Lower bounds from spin-reflection positivity for an open chain of 15 sites in the attractive Hubbard model

The 15 sites have one orbital each, and the 14 bonds are 1–2–…–15. The Hamiltonian is H = −t Σ hᵢⱼ + U Σ nᵢ↑nᵢ↓, where hᵢⱼ = Σσ (c†ᵢσ cⱼσ + h.c.) hops along a bond. Here t = 1 and U = −4, so energies are in units of t.

E(N) is the lowest energy of this finite lattice model with N electrons. We certify E(6) and its even neighbours.

Bounds are rounded outwards (lower ones down, upper ones up), unless marked ≈. Differences and percentages come from the printed numbers, and errors marked < are rounded up.

Every multiplet of 6 electrons has a state with three of each spin. Its amplitudes form a 455×455 matrix W, indexed by the up and down occupations a and b. H acts as L(W) = TW + WT + D∘W, where T is the one-body operator for three spinless fermions, ∘ multiplies entries and D(a, b) = −4a·b. So D is minus a Gram matrix.

Replacing a Hermitian W by |W| can't raise that term and changes no other, so some lowest state has W₀ ⪰ 0 (Lieb). If W ≻ 0 and L(W) ⪰ eW, then E(6) tr(W₀W) = tr(W₀L(W)) ≥ e tr(W₀W). This matrix form of Barta's bound needs only 455×455 factorizations for 207,025 amplitudes. The one-electron levels are ±1.962, ±1.848, ±1.663, ±1.414, ±1.111, ±0.765, ±0.390 and 0. W = 1 has L(W) = 2T − 12, so the lowest three give e ≈ 2×(−5.473) − 12 = −22.946. The best determinant found gives −15.10675 and a converged Lanczos vector −16.69936. Errors below are measured from the latter, as shares of the correlation energy between the two, 1.59261.

The matrix exp(−βT) is a number-projected BCS state, and multiplying its entries by exp(−gD), a Gutzwiller factor, keeps it positive. With tr W² = 1 and δ = 10⁻⁷ added to the diagonal, the largest e and the Rayleigh quotient bracket E(6) (a dash is below −100):

β | g = 0 | g = 0.05 | g = 0.1 | g = 0.2 | g = 0.3
0.3 | [−18.6, −15.6] | [−19.1, −15.3] | [−19.6, −14.9] | [−20.5, −14.1] | [−21.2, −13.5]
0.5 | [−27, −16.15] | [−17.63, −16.13] | [−18.2, −15.90] | [−19.3, −15.1] | [−20.2, −14.3]
0.7 | [−56, −15.95] | [−25.4, −16.28] | [−17.31, −16.31] | [−18.5, −15.77] | [−19.5, −14.9]
1.5 | [–, −14.8] | [−52, −15.6] | [−26.4, −16.22] | [−18.5, −16.47] | [−18.2, −15.88]
3 | [–, −14.1] | [−62, −14.9] | [−36, −15.6] | [−24.8, −16.30] | [−21.6, −16.02]
10 | [–, −13.6] | [−76, −14.3] | [−49, −15.0] | [−32, −15.78] | [−26.6, −15.77]

The best lower bound here, at β = 0.7 and g = 0.1, errs by 38%, and the best upper bound, at β = 1.5 and g = 0.2, by 14%. Lanczos vectors grown from W = 1 needn't be positive, so δ is tuned for their lower bounds.

steps | least eigenvalue of W | δ | E(6) ≥ | error | E(6) ≤ | error
4 | −0.01 | 0.03 | −18.18 | 93% | −16.153 | 34%
8 | −0.008 | 0.03 | −18.13 | 90% | −16.579 | 7.6%
12 | −0.01 | 0.1 | −19.98 | 206% | −16.664 | 2.2%
16 | −0.005 | 0.1 | −20.53 | 241% | −16.6898 | 0.60%
24 | −5×10⁻⁴ | 0.003 | −19.31 | 164% | −16.69876 | 0.038%
32 | −10⁻⁵ | 10⁻⁴ | −17.68 | 62% | −16.69933 | 0.0019%
48 | −2×10⁻⁷ | 10⁻⁵ | −17.00 | 19% | −16.69936 | <0.0007%

After 115 Lanczos steps, W's eigenvalues begin 0.544, 0.322, 0.272, 0.249 and 0.209, and two of the 455 are below 10⁻⁷. With δ = 10⁻¹⁰ it proves −16.69937 ≤ E(6) ≤ −16.69936, in 2.2 s. Other sectors go the same way.

N | size of W | free electrons | E(N) ≥ | E(N) ≤ | E(N) − E(N − 2)
2 | 15 | −3.924 | −5.6406 | −5.6405 | –
4 | 105 | −7.620 | −11.2246 | −11.2245 | [−5.5841, −5.5839]
6 | 455 | −10.946 | −16.6994 | −16.6993 | [−5.4749, −5.4747]
8 | 1365 | −13.774 | −22.0020 | −22.0018 | [−5.3027, −5.3024]

So at N = 6 the next pair costs 0.1720 to 0.1725 more than the last, against 0.498 for free electrons.